Is there a complete gap above band 1 of a rectangular lattice with plane group p2mm?

An atom in the infinite continuum has H = −∇² + V with

V = cos y + 0.8 cos x cos y − 0.5 cos 2x.

The coordinates are the phases bᵢ·r of the cell's reciprocal basis, so ∇² = ∂x² + 2∂y², with energies in units of ħ²b₁²/2m. Reciprocal vectors G = (h, j) have integer entries, and |G|² = h² + 2j². Bound Δ = min E₂(k) − max E₁(k), over the whole Brillouin zone of the primitive cell.

Bounds are rounded outwards (lower ones down, upper ones up), and squared distances are rounded up. Percentages and bounds on Δ come from the printed numbers, unless marked “before rounding” or “by slope”.

Term by term, V ≥ v = −(1×1 + 0.8×1 + 0.5×1) = −2.3. Treated as separate oscillators (uncertified), the wells give Δ ≈ 0.29.

well at (in units of π) | per primitive cell | V | curvatures κ | quanta √(2κ) | lowest level
(0, 1) | 1 | −2.30 | 2.80, 3.60 | 2.37, 2.68 | 0.23
(1, 1) | 1 | −0.70 | 0.400, 1.20 | 0.894, 1.55 | 0.52

Symmetry and time reversal leave 1/4 of the zone, a quadrilateral with corners Γ = (0, 0), X = (1/2, 0), Y = (0, 1/2) and S = (1/2, 1/2), where |k|² ≤ 3/4. Plane waves up to a cutoff give upper bounds. On the rest H(k) ≥ d(G) = (|G| − |k|max)² − 2.3. If every d exceeds 0.9, subtracting Σ V|G⟩⟨G|V/(d − 0.9) over them (Schur) gives a lower matrix, whose levels below 0.9 are lower bounds at every k. Where a coarse search puts the edges, the two matrices give:

G² up to | waves | least d | E₁ at S | E₂ at X
4 | 11 | (√6 − 0.866)² − 2.3 ≈ 0.2 | ≤ −0.078, no lower bound | ≤ 0.139, no lower bound
11 | 27 | (√12 − 0.866)² − 2.3 ≈ 4.5 | [−0.183, −0.172] | [0.12673, 0.12737]
22 | 51 | (√24 − 0.866)² − 2.3 ≈ 14.0 | [−0.177611, −0.177585] | [0.127133, 0.127139]

With 51 waves, the symmetry points and corners show that Δ ≤ 0.128 + 0.178 = 0.306:

k | levels for V = 0 | E₁ | E₂
Γ | 0, 1 (×2) | [−0.373, −0.372] | [0.496, 0.497]
X | 1/4 (×2) | [−0.278, −0.277] | [0.127, 0.128]
Y | 1/2 (×2) | [−0.244, −0.243] | [0.796, 0.797]
S | 3/4 (×4) | [−0.178, −0.177] | [0.412, 0.413]

In between, use that H(k) − |k|² is affine in k. Cut the domain into six cells and freeze the lowest state of each centre. Its energy is at least E₁ and convex in k, so the corners prove E₁ ≤ −0.086:

corners | top Ritz value there
Γ, Y, (1/4, 1/4) | −0.285, −0.088, −0.265
Γ, X, (1/4, 1/4) | −0.333, −0.192, −0.243
(1/4, 1/4), Y, (1/4, 1/2) | −0.201, −0.206, −0.185
(1/4, 1/4), (1/4, 1/2), S | −0.194, −0.185, −0.112
(1/4, 1/4), X, (1/2, 1/4) | −0.231, −0.228, −0.205
(1/4, 1/4), (1/2, 1/4), S | −0.220, −0.203, −0.086

For E₂, cut the domain afresh, and in each cell add to the lower matrix a large multiple of the projector on the centre's lowest state. That has rank one, so the least eigenvalue μ is still at most E₂. For any point c, μ − |k − c|² is concave in k, so its least value at the corners bounds the whole cell. With rounded entries this gives E₂ ≥ 0.100:

corners | μ there | c | squared distance to c | least difference
Γ, Y, S | 0.488, 0.759, 0.308 | (0.31, 0.31) | 0.289, 0.169, 0.109 | 0.199
Γ, (1/4, 0), (1/4, 1/4) | 0.495, 0.281, 0.371 | (0.25, 0.04) | 0.066, 0.004, 0.089 | 0.277
(1/4, 0), (3/8, 1/8), (1/4, 1/4) | 0.282, 0.191, 0.378 | (3/8, 1/8) | 0.047, 0, 0.047 | 0.191
(1/4, 0), X, (3/8, 1/8) | 0.268, 0.100, 0.198 | X | 0.063, 0, 0.047 | 0.100
(1/4, 1/4), X, (1/2, 1/4) | 0.351, 0.114, 0.217 | (0.5, 0.02) | 0.169, 0.001, 0.106 | 0.111
(1/4, 1/4), (1/2, 1/4), S | 0.341, 0.221, 0.399 | (1/2, 1/4) | 0.063, 0, 0.125 | 0.221

Conversely, E₁ ≥ −0.177611 at S and E₂ ≤ 0.127139 at X, so Δ ≤ 0.304750. The slack is the distance to that, as a share of its size. Now bisect the worst cell repeatedly, each half keeping its parent's bound if that is better. Here the corner values and distances aren't rounded. For comparison, the last column uses only that √(E + 2.3) has slope at most 1 in k, with at least as many cells.

cells | max E₁ ≤ | min E₂ ≥ | Δ ≥ | slack | time | Δ ≥, by slope
2 + 2 | 0.106 | 0.061 | −0.045 | 115% | 8 ms | −2.509
6 + 6 | −0.086 | 0.100 | 0.186 | 39% | 33 ms | −1.182
24 + 24 | −0.17676 | 0.12707 | 0.30383 | 0.30% | 0.1 s | −0.373
100 + 24 | −0.177585 | 0.127074 | 0.304659 | 0.030% | 0.3 s | 0.060

So 0.304659 ≤ Δ ≤ 0.304750, and the gap is complete. Before rounding, the cutoff's uncertainty in the two levels behind the upper bound makes up 34% of this interval. Discarding the cells whose bounds rule them out puts the maximum within 0.016 of S and the minimum within 0.023 of X, up to symmetry, so the gap is indirect. The oscillator estimate is about 0.95 times the gap.

The same proof at other depths gives:

V scaled by | max E₁ | min E₂ | Δ
0.25 | [0.560, 0.561] | [0.240, 0.242] | [−0.321, −0.318]
0.5 | [0.340, 0.341] | [0.215, 0.216] | [−0.126, −0.124]
0.75 | [0.094, 0.095] | [0.177, 0.178] | [0.082, 0.084]
1 | [−0.177611, −0.177585] | [0.127074, 0.127139] | [0.304659, 0.304750]

The gap opens between 0.5 and 0.75 times this depth.